A few dressed operators in place of all of T1 and T2: 10 electrons in 8 orbitals of the molecule N[SiH]=O with its H4–N–Si–O dihedral at 180°

The molecule H₃NOSi (SMILES N[SiH]=O), with its H4–N–Si–O dihedral at 180°. Bond lengths in Å: Si–O 1.51; N–H5 1.01. We keep 10 electrons in 8 atom-centred combinations of RHF/def2-SVP orbitals, and freeze the other 22. They are 1 = sp(Si→O), 2 = sp(O→Si), 3 = sp(N→H5), 4 = s(H5), 5 = p(N), 6 = p(O), 7 = p(Si), 8 = p′(O).

H = Σ h_pq E_pq + ½ Σ (pq|rs)(E_pq E_rs − δ_qr E_ps), where E_pq = a_p†a_q + b_p†b_q, and a and b annihilate up and down electrons. Our bounds are for this finite model, defined by these rounded integrals, with h_pq = h_qp, (pq|rs) = (qp|rs) = (rs|pq) and all others zero. Repulsion integrals under 3 were replaced by their mean field. All energies are in millihartree.
h11 = −3184, h22 = −5102, h33 = −3671, h44 = −2738, h55 = −3314, h66 = −4246, h77 = −2777, h88 = −4336, h12 = −607, h13 = 9, h14 = 14, h16 = −91, h23 = −9, h24 = −16, h26 = −12, h34 = −448, h36 = 5, h46 = 4, h57 = −45, h58 = −49, h78 = −98
(11|11) = 432, (11|22) = 456, (11|33) = 238, (11|44) = 194, (11|55) = 243, (11|66) = 393, (11|77) = 362, (11|88) = 389, (22|22) = 1018, (22|33) = 203, (22|44) = 176, (22|55) = 207, (22|66) = 718, (22|77) = 325, (22|88) = 760, (33|33) = 942, (33|44) = 535, (33|55) = 672, (33|66) = 192, (33|77) = 250, (33|88) = 184, (44|44) = 791, (44|55) = 399, (44|66) = 173, (44|77) = 197, (44|88) = 166, (55|55) = 652, (55|66) = 193, (55|77) = 264, (55|88) = 188, (66|66) = 675, (66|77) = 290, (66|88) = 647, (77|77) = 387, (77|88) = 293, (88|88) = 764
(12|12) = 21, (16|16) = 30, (17|17) = 44, (18|18) = 16, (26|26) = 88, (28|28) = 97, (34|34) = 18, (35|35) = 66, (45|45) = 6, (57|57) = 5, (67|67) = 3, (68|68) = 34, (78|78) = 7
(11|12) = 42, (11|57) = −8, (11|78) = 14, (22|12) = 39, (22|13) = −4, (22|16) = 6, (22|26) = −6, (22|36) = −3, (22|46) = −4, (22|57) = −12, (22|58) = 10, (33|13) = −18, (33|14) = −5, (33|16) = 19, (33|23) = 16, (33|26) = 8, (33|57) = −8, (33|58) = 13, (33|78) = −7, (44|13) = −8, (44|14) = −13, (44|16) = 18, (44|23) = 8, (44|24) = 5, (44|26) = 7, (44|34) = 33, (44|46) = 3, (44|57) = 3, (44|58) = 4, (55|13) = −7, (55|16) = 15, (55|23) = 8, (55|26) = 6, (55|34) = −11, (55|58) = 10, (55|78) = −8, (66|12) = 24, (66|13) = −3, (66|14) = 3, (66|16) = 6, (66|26) = −4, (66|36) = −3, (66|46) = −3, (66|57) = −10, (66|58) = 8, (77|12) = 18, (77|58) = −3, (77|78) = 3, (88|12) = 21, (88|13) = −4, (88|16) = 6, (88|26) = −4, (88|36) = −3, (88|46) = −3, (88|57) = −11, (88|58) = 12, (88|78) = −6
(12|78) = 7, (15|17) = −6, (15|18) = −4, (15|28) = −4, (16|26) = 21, (16|57) = 3, (17|18) = 20, (17|28) = 21, (17|35) = 3, (18|27) = 3, (18|28) = 16, (35|37) = −5, (35|38) = 3, (35|45) = 5

Can we bound the energy E of the lowest singlet to within 0.3 with a few well-chosen sums of cubic operators? The variational 2-RDM (two-electron reduced density matrix) lower bound, or bootstrap, is a semidefinite program. Its unknowns are the one- and two-body moments (expectation values), and it minimizes ⟨H⟩ under conditions that the true state meets. The moments that it finds, the minimizer, need not be those of any state. They can be taken real, and averaged over spin rotations and the changes of orbitals' signs that leave H unchanged. We start with the sum rules ⟨N⟩ = 10, ⟨E_pq N⟩ = 10⟨E_pq⟩ and ⟨S²⟩ = 0, and with ⟨O†O⟩ ≥ 0 for every O that removes two electrons (the P condition), adds two (Q) or moves one (G). The three-index conditions T1 and T2 are large, so we impose them only on a few chosen operators, such as eigenvectors of their matrices at the current minimizer. Each can give a separate inequality, or a row of a small matrix, which covers their combinations too. At each step we try further conditions, shortlist them by their results, and from that list keep the cheapest that meets the target, or else the cheapest that gains at least two thirds as much as the best.

For orbital 1, say, α1 = a1†a1, β1 = b1†b1, α1′ = 1 − α1, n1 = E11, m1 = 2 − n1, q1 = n1 − 1, S1 is its spin, and s1 projects on single occupation. A configuration lists the number of electrons in each orbital. The upper bound comes from a trial state, here the lowest singlet eigenvector, at −23836.574. Its main configurations, with their weights rounded down, are 11112202 12.7%, 02112202 12.5%, 02112211 10.3%, 02202202 7.6%, 11202202 7.6%, 11112211 6.4%. Numbers are computed in floating point unless they are called proved. Proved bounds are rounded outwards. Unproved energies and gains can be off by 1 in their last digit, as we round them so that they add up. Working uses the printed numbers, an expectation value given without working uses the unrounded moments, and a 0 may be a small number rounded.

Step 1. P, Q and G give −23839.664, which leaves a gap of 3.090. We show a few of the moments, rounded, in units of 10⁻⁵. We mostly pick ones that differ a lot from the trial state's, or that a test below depends on.
moment | meaning | trial state | minimizer
s7 | p(Si) singly occupied | 45278 | 46600
q3m5 | excess electrons in sp(N→H5) times holes in p(N) | 6389 | 7034
S3·S5 | spin correlation of sp(N→H5) and p(N) | 416 | 677
S4·S5 | spin correlation of s(H5) and p(N) | −443 | −690
S5·S7 | spin correlation of p(N) and p(Si) | −10491 | −11286
E75 | an electron from p(N) to p(Si) | 51072 | 51517
E35² | a pair from p(N) to sp(N→H5) | −742 | −1779
Against the trial state, the minimizer changes the terms of H that move no electrons by −3.11. Among the others, it saves most on moving an electron from p(N) to p(Si) (−1.13), then a pair from p(N) to sp(N→H5) (−0.68).

Erdahl's T1 condition is ⟨O†O + OO†⟩ ≥ 0 for any sum O of products of three annihilators. The three-body terms cancel. T2 is like T1, but for products of a creator followed by two annihilators.
We count one eigenvector for each spin multiplet, and mark the quartets with a star. T1's lowest eigenvalues are −283, −255, −236, −190, −176, −159, −153, −139, −119, −117, −116*, −96, −92*, −83. T2's lowest eigenvalues are −545, −482, −464, −399, −374, −366, −351, −335, −320, −310, −308, −302, −294, −285. The lowest eigenvector of T2 begins 0.41 b8†b8b7 + 0.34 a8†a8b7 + 0.28 b5†b7b5 + 0.25 a5†b7a5 + 0.19 b3†b7b3. These terms carry 46% of its weight, and on their own give ⟨O†O + OO†⟩ = 6018, so the small terms are what makes it negative.

To find the numbered tests, we scan thousands of simple three-index inequalities at the minimizer, and pick a few that it breaks, favouring short ones with a large estimated gain.

(1) This tests a diagonal element of T1 on sp(N→H5), s(H5) and p(N), with u = a3a4a5, writing (u,v) for ⟨u†v + vu†⟩.
(u,u) = ⟨α3α4α5 + α3′α4′α5′⟩ = ⟨α5′ + α3α4 − α3α5′ − α4α5′⟩ = 9858 + 96 − 6462 − 3573 = −81, which is impossible. The trial state gives 4.8.

T2′ extends T2 by letting each of its two squares add its own single annihilators, on any of the same orbitals, to O. Three sets in braces give the orbitals for each of O's three factors. Eigenvectors halfway to the trial state are taken at the mean of its moments and the minimizer's.
A condition's cost is its number of Lagrange multipliers: one for an equation or inequality, and r(r + 1)/2 for each spin block with r rows, which makes 6304 for P, Q and G. Its gain is the rise in the bound when we add it and solve again.
To search for good orbitals for a type of condition, we estimate the gains of many choices, solve with up to three of the most promising, and list the best. Other candidates may just take the orbitals of a numbered test. In all we solve with 12 conditions, and list 11.
condition | cost | gain
lowest T1 eigenvector | 1 | 0.128
lowest T2 eigenvector | 1 | 0.243
T1 on {3}{4}{5} | 4 | 0.443
12 lowest T1 eigenvectors as separate inequalities | 12 | 0.611
12 lowest T2 eigenvectors as separate inequalities | 12 | 0.404
24 lowest T1 eigenvectors as separate inequalities | 24 | 0.645
12 lowest T1 eigenvectors as one matrix | 67 | 0.722
12 lowest T2 eigenvectors as one matrix | 78 | 0.545
12 lowest T2 eigenvectors halfway to the trial state as one matrix | 78 | 1.116
T2 on {1,2}†{7,8}{5,7,8} | 157 | 0.156
T2′ on the commutators [H, a_p] | 300 | 0.007
We keep the 12 lowest T2 eigenvectors halfway to the trial state as one matrix, and the gap falls to 1.974.

Step 2. The unit is now 10⁻⁴.
moment | meaning | trial state | minimizer
S1·S7 | spin correlation of sp(Si→O) and p(Si) | 70 | 95
S1·S8 | spin correlation of sp(Si→O) and p′(O) | −78 | −107
S3·S4 | spin correlation of sp(N→H5) and s(H5) | −4106 | −4121
S3·S5 | spin correlation of sp(N→H5) and p(N) | 42 | 62
E35² | a pair from p(N) to sp(N→H5) | −74 | −145

T1's lowest eigenvalues are −14, −11, −10, −8.9, −8.4, −6.8, −6.7*, −5.9, −5.7, −5.0, −4.5, −4.4, −3.8, −2.8. T2's lowest eigenvalues are −18, −17, −17, −16, −15, −15, −14, −14, −13, −13, −12, −12, −11, −11*. The lowest eigenvector of T2 begins 0.28 a3†b7a5 + 0.28 a4†b7a7 + 0.24 a5†b5a4 + 0.21 a3†b3a3 − 0.20 b5†b7b3. These terms carry 30% of its weight, and on their own give ⟨O†O + OO†⟩ = 691.

(2) This tests a diagonal element of T1 on sp(N→H5), s(H5) and p(N), with u = a3a4b5.
(u,u) = ⟨α3α4β5 + α3′α4′β5′⟩ = ⟨β5′ + α3α4 − α3β5′ − α4β5′⟩ = 956 + 4 − 663 − 301 = −4, which is impossible. The trial state gives 2.2.

We solve with 11 conditions, and list 10.
condition | cost | gain
lowest T1 eigenvector | 1 | 0.125
T1 on {3}{4}{5} | 4 | 0.190
12 lowest T1 eigenvectors as separate inequalities | 12 | 0.344
12 lowest T2 eigenvectors as separate inequalities | 12 | 0.329
12 lowest T1 eigenvectors as one matrix | 67 | 0.419
12 lowest T1 eigenvectors halfway to the trial state as one matrix | 67 | 0.535
12 lowest T2 eigenvectors halfway to the trial state as one matrix | 67 | 0.624
12 lowest T2 eigenvectors as one matrix | 78 | 0.446
12 lowest T2 eigenvectors in one matrix with those kept | 300 | 0.588
T2 on {3,5,7,8}†{4}{1,3,5} | 378 | 0.123
We keep the 12 lowest T2 eigenvectors halfway to the trial state as one matrix, and the gap falls to 1.350.

Step 3.
moment | meaning | trial state | minimizer
S1·S8 | spin correlation of sp(Si→O) and p′(O) | −78 | −103
S2·S7 | spin correlation of sp(O→Si) and p(Si) | −75 | −100
S4·S5 | spin correlation of s(H5) and p(N) | −44 | −65
E78 | an electron from p′(O) to p(Si) | 7033 | 7041
E35E73 | electrons from p(N) to sp(N→H5) and from sp(N→H5) to p(Si) | −3170 | −3108

T1's lowest eigenvalues are −7.6, −6.9, −6.5, −6.3, −5.3, −5.3*, −4.3, −4.1, −4.0, −4.0, −3.9*, −3.2, −2.7, −2.3. T2's lowest eigenvalues are −14, −12, −11, −10, −9.7, −9.6, −9.3, −8.8, −8.6, −8.5, −8.3, −8.1*, −7.9*, −7.5. The lowest eigenvector of T2 begins 0.31 b8†b4b3 − 0.29 b7†b4b3 + 0.25 a7†b4a4 − 0.22 a7†a4b3 + 0.21 a8†a4b3. These terms carry 34% of its weight, and on their own give ⟨O†O + OO†⟩ = 570.

(3) This tests the amplitude for moving an electron from p(N) to p(Si) with the T1 operators u = a3a4a5 and v = a3a4a7.
(u,u) = ⟨α3α4α5 + α3′α4′α5′⟩ = ⟨α5′ + α3α4 − α3α5′ − α4α5′⟩ = 933 + 3 − 608 − 332 = −4, which is already impossible
(v,v) = ⟨α3α4α7 + α3′α4′α7′⟩ = ⟨1 − α3 − α4 − α7 + α3α4 + α3α7 + α4α7⟩ = 10000 − 6194 − 3803 − 2819 + 3 + 1763 + 1054 = 4
(u,v) = ⟨−a7†a5 + a7†a5α3 + a7†a5α4⟩ = −2540 + 1607 + 932 = −1
For O = 5u + v, (O,O) = 25(−4) + 4 + 10(−1) = −106, which is impossible. The trial state gives 9.8.

We solve with 12 conditions, and list 11.
condition | cost | gain
lowest T1 eigenvector | 1 | 0.031
(3) with any coefficients | 3 | 0.108
12 lowest T1 eigenvectors as separate inequalities | 12 | 0.166
12 lowest T2 eigenvectors as separate inequalities | 12 | 0.162
12 lowest T1 eigenvectors as one matrix | 58 | 0.230
12 lowest T1 eigenvectors halfway to the trial state as one matrix | 58 | 0.298
12 lowest T2 eigenvectors halfway to the trial state as one matrix | 58 | 0.382
12 lowest T2 eigenvectors as one matrix | 67 | 0.242
T2′ on the commutators [H, a_p] | 300 | 0.000
T2 on {5,7,8}†{3,4}{1,3,4} | 345 | 0.060
12 lowest T2 eigenvectors in one matrix with those kept | 598 | 0.487
We keep the 12 lowest T2 eigenvectors halfway to the trial state as one matrix, and the gap falls to 0.968.

Step 4.
moment | meaning | trial state | minimizer
S1·S7 | spin correlation of sp(Si→O) and p(Si) | 70 | 88
S1·S8 | spin correlation of sp(Si→O) and p′(O) | −78 | −98
S2·S7 | spin correlation of sp(O→Si) and p(Si) | −75 | −96
E78 | an electron from p′(O) to p(Si) | 7033 | 7035
E16² | a pair from p(O) to sp(Si→O) | −263 | −319
Against the trial state, the minimizer changes the terms of H that move no electrons by −1.47. Among the others, it saves most on moving an electron from p′(O) to p(Si) (−0.20), then a pair from p(O) to sp(Si→O) (−0.17), then a pair from p(O) to sp(O→Si) (−0.15).

T1's lowest eigenvalues are −6.7, −5.4, −4.2, −3.9, −3.5, −3.1, −2.9, −2.6*, −2.3, −2.1, −1.7, −1.5*, −1.4, −0.8. T2's lowest eigenvalues are −9.0, −8.1, −7.5, −7.5, −7.2, −6.9, −6.6, −6.3, −6.2, −6.1, −6.0, −5.9, −5.9*, −5.8. The lowest eigenvector of T2 begins 0.34 b3†b2b1 − 0.27 b7†b8b1 − 0.20 b7†b7b1 + 0.18 a3†a2b1 + 0.18 b4†b2b1. These terms carry 29% of its weight, and on their own give ⟨O†O + OO†⟩ = 555.

We solve with 10 conditions, and list 9.
condition | cost | gain
12 lowest T1 eigenvectors as separate inequalities | 12 | 0.072
12 lowest T2 eigenvectors as separate inequalities | 12 | 0.095
17 lowest T1 eigenvectors as separate inequalities | 17 | 0.072
12 lowest T1 eigenvectors as one matrix | 58 | 0.089
12 lowest T1 eigenvectors halfway to the trial state as one matrix | 58 | 0.142
12 lowest T2 eigenvectors as one matrix | 78 | 0.119
24 lowest T2 eigenvectors as one matrix | 205 | 0.153
T1 on {1,4,5}{3,4,7}{4,5,7} | 520 | 0.069
12 lowest T2 eigenvectors in one matrix with those kept | 1041 | 0.375
We keep the 12 lowest T2 eigenvectors in one matrix with those kept, and the gap falls to 0.593.

Step 5. The unit is now 10⁻⁵.
moment | meaning | trial state | minimizer
q3m5 | excess electrons in sp(N→H5) times holes in p(N) | 6389 | 6512
S3·S7 | spin correlation of sp(N→H5) and p(Si) | −324 | −440
S4·S5 | spin correlation of s(H5) and p(N) | −443 | −518
S4·S7 | spin correlation of s(H5) and p(Si) | 304 | 407
E75 | an electron from p(N) to p(Si) | 51072 | 51219

T1's lowest eigenvalues are −31, −23, −21, −21, −18, −14*, −11, −11, −9.7, −8.2, −5.8*, −4.7*, −3.7, −1.6. T2's lowest eigenvalues are −35, −32, −31, −31, −31, −31*, −28, −28, −26, −25, −25*, −24, −24*, −24*. The lowest eigenvector of T2 begins 0.26 a3†b3a2 + 0.24 a4†b4a2 − 0.23 a1†b7a7 + 0.21 b1†b2b1 − 0.17 a6†a6b1. These terms carry 25% of its weight, and on their own give ⟨O†O + OO†⟩ = 2003.

(4) This tests the amplitude for moving an electron from p(N) to p′(O) with the T1 operators u = a3a4a5 and v = a3a4a8.
(u,u) = ⟨α3α4α5 + α3′α4′α5′⟩ = ⟨α5′ + α3α4 − α3α5′ − α4α5′⟩ = 9424 + 23 − 6181 − 3271 = −5, which is already impossible
(v,v) = ⟨α3α4α8 + α3′α4′α8′⟩ = ⟨α8′ + α3α4 − α3α8′ − α4α8′⟩ = 18709 + 23 − 11433 − 7278 = 21
(u,v) = ⟨−a8†a5 + a8†a5α3 + a8†a5α4⟩ = −(−12478) + (−7894) + (−4573) = 11
For O = 3u − v, (O,O) = 9(−5) + 21 − 6(11) = −90, which is impossible. The trial state gives 52. Mixing in 90/142 ≈ 63% of the trial state would repair it, so alone it can close at most that much of the gap.

We solve with 11 conditions, and list 10.
condition | cost | gain
lowest T1 eigenvector | 1 | 0.007
(4) alone | 1 | 0.005
12 lowest T1 eigenvectors as separate inequalities | 12 | 0.036
12 lowest T2 eigenvectors as separate inequalities | 12 | 0.060
24 lowest T2 eigenvectors as separate inequalities | 24 | 0.069
12 lowest T1 eigenvectors as one matrix | 51 | 0.056
12 lowest T2 eigenvectors as one matrix | 58 | 0.079
15 lowest T1 eigenvectors as one matrix | 76 | 0.057
T2 on {1,3,4}†{5}{1,3,4,6} | 378 | 0.013
12 lowest T2 eigenvectors in one matrix with those kept | 1555 | 0.123
We keep the 12 lowest T2 eigenvectors in one matrix with those kept, and the gap falls to 0.470.

Step 6. The unit is now 10⁻⁴.
moment | meaning | trial state | minimizer
m8 | holes in p′(O) | 3753 | 3789
q7 | excess electrons in p(Si) | −4387 | −4335
S7·S8 | spin correlation of p(Si) and p′(O) | −2339 | −2360
E75 | an electron from p(N) to p(Si) | 5107 | 5118
E78 | an electron from p′(O) to p(Si) | 7033 | 7044

T1's lowest eigenvalues are −1.4, −1.4, −1.2, −1.0, −0.9, −0.8*, −0.8, −0.7, −0.5, −0.4*, −0.2, −0.1, −0.1, 0.0. T2's lowest eigenvalues are −2.7, −2.6, −2.5, −2.5, −2.4, −2.3, −2.2, −2.1, −2.0, −2.0*, −1.9, −1.8, −1.8, −1.8*.

We solve with 10 conditions, and list 9.
condition | cost | gain
lowest T1 eigenvector | 1 | 0.003
12 lowest T1 eigenvectors as separate inequalities | 12 | 0.024
12 lowest T2 eigenvectors as separate inequalities | 12 | 0.029
8 lowest T1 eigenvectors halfway to the trial state as one matrix | 29 | 0.044
12 lowest T1 eigenvectors as one matrix | 58 | 0.038
12 lowest T2 eigenvectors halfway to the trial state as one matrix | 58 | 0.078
12 lowest T2 eigenvectors as one matrix | 67 | 0.045
T2 on {6}†{1,3,6}{5,7,8} | 216 | 0.004
12 lowest T2 eigenvectors in one matrix with those kept | 2232 | 0.085
We keep the 12 lowest T2 eigenvectors halfway to the trial state as one matrix, and the gap falls to 0.392.

We stop here, at our limit of six steps.

These six additions cost 2857, and fall short of the target. Leaving out each addition in turn would lose 0.000, 0.000, 0.000, 0.000, 0.168 and 0.078. For comparison, P, Q and G would leave 1.254 with all of T1 at a cost of 15792, or 0.035 with all of T2′ at a cost of 164856.

For the conditions that we kept, the Lagrange multipliers write H as a constant plus terms with nonnegative expectation values (a sum-of-squares certificate, too long to print). Rounding them and the trial state, checking in exact arithmetic and rounding the result outwards proves −23836.967 ≤ E ≤ −23836.573.
Evaluating the certificate in the trial state shows where the remaining gap is, rounded so as to add up: 0.010 in P, 0.046 in Q, 0.134 in G, 0.015 in step 4's addition, 0.161 in step 5's addition and 0.026 in step 6's addition. The other conditions have under 0.001 each.